Concavity in a coupling for the quantum dimer model on a graph of six sites and ten bonds

The bonds ⟨ij⟩ are 1–2, 1–3, 1–4, 2–4, 2–5, 3–4, 3–5, 3–6, 4–6, 5–6. The states are the coverings of all sites by disjoint bonds. Each way of re-pairing two dimers has amplitude −t, and adds v to the energy of the covering that allows it. Bound the lowest eigenvalue E(v) over the whole range given, and at its midpoint the ground-state mean O of dH/dv, which is the number of possible re-pairings.
  (a) t = 1; −4 ≤ v ≤ −2
  (b) t = 1; 0 ≤ v ≤ 4
  (c) t = 3; −3 ≤ v ≤ 1
  (d) t = 3; 4 ≤ v ≤ 6

Bounds are rounded outwards (lower ones down, upper ones up). Percentages come from the rounded numbers as printed.

(a) No off-diagonal element is positive, so by Perron–Frobenius some ground state is nonnegative and has every symmetry. Up to the site permutation (1 6)(2 5)(3 4), the amplitudes (with their weights) are ψ₁ on [1–2 3–4 5–6] (1), ψ₂ on [1–2 3–5 4–6] (2), ψ₃ on [1–3 2–5 4–6] (1), ψ₄ on [1–4 2–5 3–6] (1). The weight w counts the configurations that share an amplitude. H is symmetric for the squared norm Σ wψ², and ⟨H⟩ = Σ wψ(Hψ)/Σ wψ². On the amplitudes, H acts as
  (Hψ)₁ = 2vψ₁ − 2ψ₂
  (Hψ)₂ = −ψ₁ + 2vψ₂ − ψ₃
  (Hψ)₃ = −2ψ₂ + 3vψ₃ − ψ₄
  (Hψ)₄ = −ψ₃ + vψ₄

For any positive ψ, the lowest level is a weighted average of the entry-by-entry ratios Hψ/ψ, as the overlap of ψ with that nonnegative ground state shows. So the least ratio is a lower bound (Barta). Barta's bound at the two ends:
  at v = −4, ψ = (5, 10, 41, 5) gives Hψ = (−60, −126, −517, −61) and E ≥ −517/41 ≥ −12.61
  at v = −2, ψ = (14, 21, 50, 10) gives Hψ = (−98, −148, −352, −70) and E ≥ −148/21 ≥ −7.05
A minimum of linear functions is concave, so in between E lies above the chord through these bounds: E ≥ −1.49 + 2.78v.

The trial state (2, 4, 13, 2) gives
  E ≤ [−16 − 120 − 130 − 26 + (8 + 64 + 507 + 4)v]/(4 + 32 + 169 + 4) = (−292 + 583v)/209,
so −9.830 ≤ E(−3) ≤ −9.76. The midpoint's ground state is a trial state at both ends, so E(midpoint ± s) ≤ E(midpoint) ± sO. Thus (−7.05 + 9.76) ≤ O ≤ (−9.76 + 12.61), or 2.710 ≤ O ≤ 2.850. Numerically (uncertified) E(−3) ≈ −9.766 and O ≈ 2.789, so the range is 5.0% of |O|.

(b) Now
  (Hψ)₁ = 2vψ₁ − 2ψ₂
  (Hψ)₂ = −ψ₁ + 2vψ₂ − ψ₃
  (Hψ)₃ = −2ψ₂ + 3vψ₃ − ψ₄
  (Hψ)₄ = −ψ₃ + vψ₄

Barta's bound at the two ends:
  at v = 0, ψ = (28, 30, 36, 17) gives Hψ = (−60, −64, −77, −36) and E ≥ −15/7 ≥ −2.15
  at v = 4, ψ = (1, 2, 7, 52) gives Hψ = (4, 8, 28, 201) and E ≥ 201/52 ≥ 3.86
The chord gives E ≥ −2.15 + 1.5025v.

The trial state (2, 2, 3, 9) gives
  E ≤ [−8 − 20 − 39 − 27 + (8 + 16 + 27 + 81)v]/(4 + 8 + 9 + 81) = (−94 + 132v)/102,
so 0.855 ≤ E(2) ≤ 1.67. The ends then give (3.86 − 1.67)/2 ≤ O ≤ (1.67 + 2.15)/2, or 1.095 ≤ O ≤ 1.910. Numerically E(2) ≈ 1.665 and O ≈ 1.292, so the range is 63% of |O|.

(c) Now
  (Hψ)₁ = 2vψ₁ − 6ψ₂
  (Hψ)₂ = −3ψ₁ + 2vψ₂ − 3ψ₃
  (Hψ)₃ = −6ψ₂ + 3vψ₃ − 3ψ₄
  (Hψ)₄ = −3ψ₃ + vψ₄

Barta's bound at the two ends:
  at v = −3, ψ = (25, 31, 52, 15) gives Hψ = (−336, −417, −699, −201) and E ≥ −417/31 ≥ −13.46
  at v = 1, ψ = (29, 30, 33, 19) gives Hψ = (−122, −126, −138, −80) and E ≥ −80/19 ≥ −4.22
The chord gives E ≥ −6.53 + 2.31v.

The trial state (9, 10, 13, 5) gives
  E ≤ [−540 − 1320 − 975 − 195 + (162 + 400 + 507 + 25)v]/(81 + 200 + 169 + 25) = (−3030 + 1094v)/475,
so −8.840 ≤ E(−1) ≤ −8.68. The ends then give (−4.22 + 8.68)/2 ≤ O ≤ (−8.68 + 13.46)/2, or 2.230 ≤ O ≤ 2.390. Numerically E(−1) ≈ −8.683 and O ≈ 2.309, so the range is 6.9% of |O|.

(d) Now
  (Hψ)₁ = 2vψ₁ − 6ψ₂
  (Hψ)₂ = −3ψ₁ + 2vψ₂ − 3ψ₃
  (Hψ)₃ = −6ψ₂ + 3vψ₃ − 3ψ₄
  (Hψ)₄ = −3ψ₃ + vψ₄

Barta's bound at the two ends:
  at v = 4, ψ = (29, 29, 30, 43) gives Hψ = (58, 55, 57, 82) and E ≥ 55/29 ≥ 1.89
  at v = 6, ψ = (8, 9, 13, 38) gives Hψ = (42, 45, 66, 189) and E ≥ 189/38 ≥ 4.97
The chord gives E ≥ −4.27 + 1.54v.

The trial state (5, 5, 6, 13) gives
  E ≤ [−150 − 330 − 414 − 234 + (50 + 100 + 108 + 169)v]/(25 + 50 + 36 + 169) = (−1128 + 427v)/280,
so 3.430 ≤ E(5) ≤ 3.6. The ends then give (4.97 − 3.6) ≤ O ≤ (3.6 − 1.89), or 1.370 ≤ O ≤ 1.710. Numerically E(5) ≈ 3.594 and O ≈ 1.530, so the range is 22% of |O|.